A sum of squares for spinless fermions on a graph of seven sites and nine bonds

The c are fermion operators, and n = c†c. There are N particles. Enclose the lowest eigenvalue E₀ of
  (a) H = n₁n₂ + n₂n₃ + n₂n₄ + n₃n₅ + n₃n₆ + n₃n₇ + n₄n₅ + n₄n₆ + n₄n₇ − (2c†₁c₂ + 2c†₂c₃ + 2c†₂c₄ + 2c†₃c₅ + 2c†₃c₆ + 2c†₃c₇ + 2c†₄c₅ + 2c†₄c₆ + 2c†₄c₇ + h.c.); N = 2
  (b) H = −2n₁n₂ + 2n₂n₃ + 2n₂n₄ + 2n₃n₅ + 2n₃n₆ + 2n₃n₇ + 2n₄n₅ + 2n₄n₆ + 2n₄n₇ − (c†₁c₂ + 3c†₂c₃ + 3c†₂c₄ + 2c†₃c₅ + 2c†₃c₆ + 2c†₃c₇ + 2c†₄c₅ + 2c†₄c₆ + 2c†₄c₇ + h.c.); N = 2

Bounds are rounded outwards (lower ones down, upper ones up). Unless stated otherwise, percentages come from the rounded numbers as printed.

(a) The aim is to write the energy as a constant plus squares A†A, whose means cannot be negative. H is unchanged by complex conjugation and the site permutations (5 6 7), (3 4) and (5 6). Average the ground state over the group that these generate, and write ≃ between operators that then have equal means. Then H ≃ −4c†₁c₂ − 8c†₂c₃ − 24c†₃c₅ + n₁n₂ + 2n₂n₃ + 6n₃n₅. Take
  A₁ = 3c₂ − 2c₃ − 8c₄ + 3c₆ + 9c₇ − n₁c₂
    A₁†A₁ = 9n₂ + 4n₃ + 64n₄ + 9n₆ + 81n₇ − 5n₁n₂ − (6c†₂c₃ + 24c†₂c₄ − 9c†₂c₆ − 27c†₂c₇ − 16c†₃c₄ + 6c†₃c₆ + 18c†₃c₇ + 24c†₄c₆ + 72c†₄c₇ − 27c†₆c₇ − 2n₁c†₂c₃ − 8n₁c†₂c₄ + 3n₁c†₂c₆ + 9n₁c†₂c₇ + h.c.) ≃ 9n₂ + 68n₃ + 90n₅ − 60c†₂c₃ + 72c†₂c₅ + 32c†₃c₄ − 240c†₃c₅ + 54c†₅c₆ − 5n₁n₂ + 20n₁c†₂c₃ − 24n₁c†₂c₅
  A₂ = c₁ − c₂ + n₁c₂ − n₂c₁
    A₂†A₂ = n₁ + n₂ − 2n₁n₂ − (c†₁c₂ + h.c.) ≃ n₁ + n₂ − 2c†₁c₂ − 2n₁n₂
  A₃ = 4c†₂ + 4c†₃ + 4c†₄ + 3c†₅ + 3c†₆ + 3c†₇ − n₁c†₂
    A₃†A₃ = 75 − 7n₁ − 16n₂ − 16n₃ − 16n₄ − 9n₅ − 9n₆ − 9n₇ + 7n₁n₂ − (16c†₂c₃ + 16c†₂c₄ + 12c†₂c₅ + 12c†₂c₆ + 12c†₂c₇ + 16c†₃c₄ + 12c†₃c₅ + 12c†₃c₆ + 12c†₃c₇ + 12c†₄c₅ + 12c†₄c₆ + 12c†₄c₇ + 9c†₅c₆ + 9c†₅c₇ + 9c†₆c₇ − 4n₁c†₂c₃ − 4n₁c†₂c₄ − 3n₁c†₂c₅ − 3n₁c†₂c₆ − 3n₁c†₂c₇ + h.c.) ≃ 75 − 7n₁ − 16n₂ − 32n₃ − 27n₅ − 64c†₂c₃ − 72c†₂c₅ − 32c†₃c₄ − 144c†₃c₅ − 54c†₅c₆ + 7n₁n₂ + 16n₁c†₂c₃ + 18n₁c†₂c₅
  A₄ = c†₂c₄ − 3n₁n₂
    A₄†A₄ = n₄ + 9n₁n₂ − n₂n₄ − (3n₁c†₂c₄ + h.c.) ≃ n₃ + 9n₁n₂ − n₂n₃ − 6n₁c†₂c₃
  (Σn − 2) ≃ −2 + n₁ + n₂ + 2n₃ + 3n₅, whose mean is 0
Let W = A₁†A₁ + 28A₂†A₂ + A₃†A₃ + 6A₄†A₄ − 21(Σn − 2), and compare it with the energy term by term:
operator | coefficient in W | in 16H
c†₁c₂ | 28·(−2) = −56 | −64
c†₂c₃ | −60 − 64 = −124 | −128
c†₃c₅ | −240 − 144 = −384 | −384
n₁n₂ | −5 + 28·(−2) + 7 + 6·9 = 0 | 16
n₂n₃ | 6·(−1) = −6 | 32
n₃n₅ | 0 | 96
n₂ | 9 + 28 − 16 − 21 = 0 | 0
c†₂c₅ | 72 − 72 = 0 | 0
n₃ | 68 − 32 + 6 − 21·2 = 0 | 0
c†₃c₄ | 32 − 32 = 0 | 0
n₁c†₂c₃ | 20 + 16 + 6·(−6) = 0 | 0
n₅ | 90 − 27 − 21·3 = 0 | 0
c†₅c₆ | 54 − 54 = 0 | 0
n₁c†₂c₅ | −24 + 18 = −6 | 0
n₁ | 28 − 7 − 21 = 0 | 0
1 | 75 − 21·(−2) = 117 | 0
So 16H ≃ W − 117 − 8c†₁c₂ − 4c†₂c₃ + 16n₁n₂ + 38n₂n₃ + 96n₃n₅ + 6n₁c†₂c₅. As ⟨W⟩ ≥ 0 and products of n's have means in [0, 1] and the other terms in [−½, ½], E₀ ≥ (−117 − 4 − 2 − 3)/16 = −63/8 = −7.875.

For an upper bound, fill the orthogonal orbitals (4, 2, −3, −3, −4, −4, −4) and (4, 4, 2, 2, 1, 1, 1). Then γᵢⱼ = ⟨c†ᵢcⱼ⟩ is the sum of vᵢvⱼ/|v|² over the orbitals v, so γ₁₁ = 24/43, γ₂₂ = 18/43, γ₃₃ = γ₄₄ = 17/86, γ₅₅ = γ₆₆ = γ₇₇ = 9/43, γ₁₂ = 20/43, γ₂₃ = γ₂₄ = 5/43, γ₃₅ = γ₃₆ = γ₃₇ = γ₄₅ = γ₄₆ = γ₄₇ = 8/43. By Wick's theorem, ⟨nᵢnⱼ⟩ = γᵢᵢγⱼⱼ − γᵢⱼ², so ⟨n₁n₂⟩ = 32/1849, ⟨n₂n₃⟩ = ⟨n₂n₄⟩ = 128/1849, ⟨n₃n₅⟩ = ⟨n₃n₆⟩ = ⟨n₃n₇⟩ = ⟨n₄n₅⟩ = ⟨n₄n₆⟩ = ⟨n₄n₇⟩ = 25/3698. This gives −4·(20/43) − 8·(5/43) − 24·(8/43) = −312/43 from the hopping and 32/1849 + 2·(128/1849) + 6·(25/3698) = 363/1849 from the interaction. So ⟨H⟩ ≤ −7.0594.

Hence −7.875 ≤ E₀ ≤ −7.0594, a gap of 11% of the energy that the trial state gains by hopping (7.256). Numerically (uncertified) E₀ ≈ −7.1941, so the lower bound has 83% of the slack. Of the unrounded lower bound's slack in the ground state, in shares rounded to add up, the squares in turn hold 2%, 3%, 6%, 2%, and the leftover terms 87%.

(b) Average as before. Then H ≃ −2c†₁c₂ − 12c†₂c₃ − 24c†₃c₅ − 2n₁n₂ + 4n₂n₃ + 12n₃n₅. Take
  A₁ = 6c₂ − 10c₃ − 5c₄ + 6c₅ + 7c₆ − 3n₂c₃ + 2n₂c₄
    A₁†A₁ = 36n₂ + 100n₃ + 25n₄ + 36n₅ + 49n₆ + 69n₂n₃ − 16n₂n₄ − (60c†₂c₃ + 30c†₂c₄ − 36c†₂c₅ − 42c†₂c₆ − 50c†₃c₄ + 60c†₃c₅ + 70c†₃c₆ + 30c†₄c₅ + 35c†₄c₆ − 42c†₅c₆ + 11n₂c†₃c₄ + 18n₂c†₃c₅ + 21n₂c†₃c₆ − 12n₂c†₄c₅ − 14n₂c†₄c₆ + h.c.) ≃ 36n₂ + 125n₃ + 85n₅ − 180c†₂c₃ + 156c†₂c₅ + 100c†₃c₄ − 390c†₃c₅ + 84c†₅c₆ + 53n₂n₃ − 22n₂c†₃c₄ − 26n₂c†₃c₅
  A₂ = 2c₁ − 3c₂ + 3n₁c₂ − 2n₂c₁
    A₂†A₂ = 4n₁ + 9n₂ − 13n₁n₂ − (6c†₁c₂ + h.c.) ≃ 4n₁ + 9n₂ − 12c†₁c₂ − 13n₁n₂
  A₃ = 5c†₂ + 5c†₃ + 5c†₄ + 2c†₅ + 3c†₆ + 3c†₇ − n₂c†₃
    A₃†A₃ = 97 − 34n₂ − 25n₃ − 25n₄ − 4n₅ − 9n₆ − 9n₇ + 9n₂n₃ − (20c†₂c₃ + 25c†₂c₄ + 10c†₂c₅ + 15c†₂c₆ + 15c†₂c₇ + 25c†₃c₄ + 10c†₃c₅ + 15c†₃c₆ + 15c†₃c₇ + 10c†₄c₅ + 15c†₄c₆ + 15c†₄c₇ + 6c†₅c₆ + 6c†₅c₇ + 9c†₆c₇ − 5n₂c†₃c₄ − 2n₂c†₃c₅ − 3n₂c†₃c₆ − 3n₂c†₃c₇ + h.c.) ≃ 97 − 34n₂ − 50n₃ − 22n₅ − 90c†₂c₃ − 80c†₂c₅ − 50c†₃c₄ − 160c†₃c₅ − 42c†₅c₆ + 9n₂n₃ + 10n₂c†₃c₄ + 16n₂c†₃c₅
  (Σn − 2) ≃ −2 + n₁ + n₂ + 2n₃ + 3n₅, whose mean is 0
Let W = A₁†A₁ + 5A₂†A₂ + 2A₃†A₃ − 14(Σn − 2):
operator | in W | in 30H
c†₁c₂ | 5·(−12) = −60 | −60
c†₂c₃ | −180 + 2·(−90) = −360 | −360
c†₃c₅ | −390 + 2·(−160) = −710 | −720
n₁n₂ | 5·(−13) = −65 | −60
n₂n₃ | 53 + 2·9 = 71 | 120
n₃n₅ | 0 | 360
n₂ | 36 + 5·9 + 2·(−34) − 14 = −1 | 0
c†₂c₅ | 156 + 2·(−80) = −4 | 0
n₃ | 125 + 2·(−50) − 14·2 = −3 | 0
c†₃c₄ | 100 + 2·(−50) = 0 | 0
n₂c†₃c₄ | −22 + 2·10 = −2 | 0
n₅ | 85 + 2·(−22) − 14·3 = −1 | 0
c†₅c₆ | 84 + 2·(−42) = 0 | 0
n₂c†₃c₅ | −26 + 2·16 = 6 | 0
n₁ | 5·4 − 14 = 6 | 0
1 | 2·97 − 14·(−2) = 222 | 0
So 30H ≃ W − 222 − 6n₁ + n₂ + 3n₃ + n₅ + 4c†₂c₅ − 10c†₃c₅ + 5n₁n₂ + 49n₂n₃ + 360n₃n₅ + 2n₂c†₃c₄ − 6n₂c†₃c₅. Thus E₀ ≥ (−222 − 6 − 2 − 5 − 1 − 3)/30 = −239/30 ≥ −7.9667.

For an upper bound, fill the orthogonal orbitals (−1, 3, 3, 3, 2, 2, 2) and (3, 1, 0, 0, 0, 0, 0). Then γ₁₁ = 37/40, γ₂₂ = 13/40, γ₃₃ = γ₄₄ = γ₁₂ = γ₂₃ = γ₂₄ = 9/40, γ₅₅ = γ₆₆ = γ₇₇ = 1/10, γ₃₅ = γ₃₆ = γ₃₇ = γ₄₅ = γ₄₆ = γ₄₇ = 3/20. By Wick's theorem, ⟨n₁n₂⟩ = 1/4, ⟨n₂n₃⟩ = ⟨n₂n₄⟩ = 9/400, ⟨n₃n₅⟩ = ⟨n₃n₆⟩ = ⟨n₃n₇⟩ = ⟨n₄n₅⟩ = ⟨n₄n₆⟩ = ⟨n₄n₇⟩ = 0. This gives −14·(9/40) − 24·(3/20) = −27/4 from the hopping and −2·(1/4) + 4·(9/400) = −41/100 from the interaction. So ⟨H⟩ = −7.16.

Hence −7.9667 ≤ E₀ ≤ −7.16, a gap of 12% of the energy that the trial state gains by hopping (6.75). Numerically E₀ ≈ −7.3132, so the lower bound has 81% of the slack. The squares hold 2%, 10%, 10%, and the leftover terms 78%.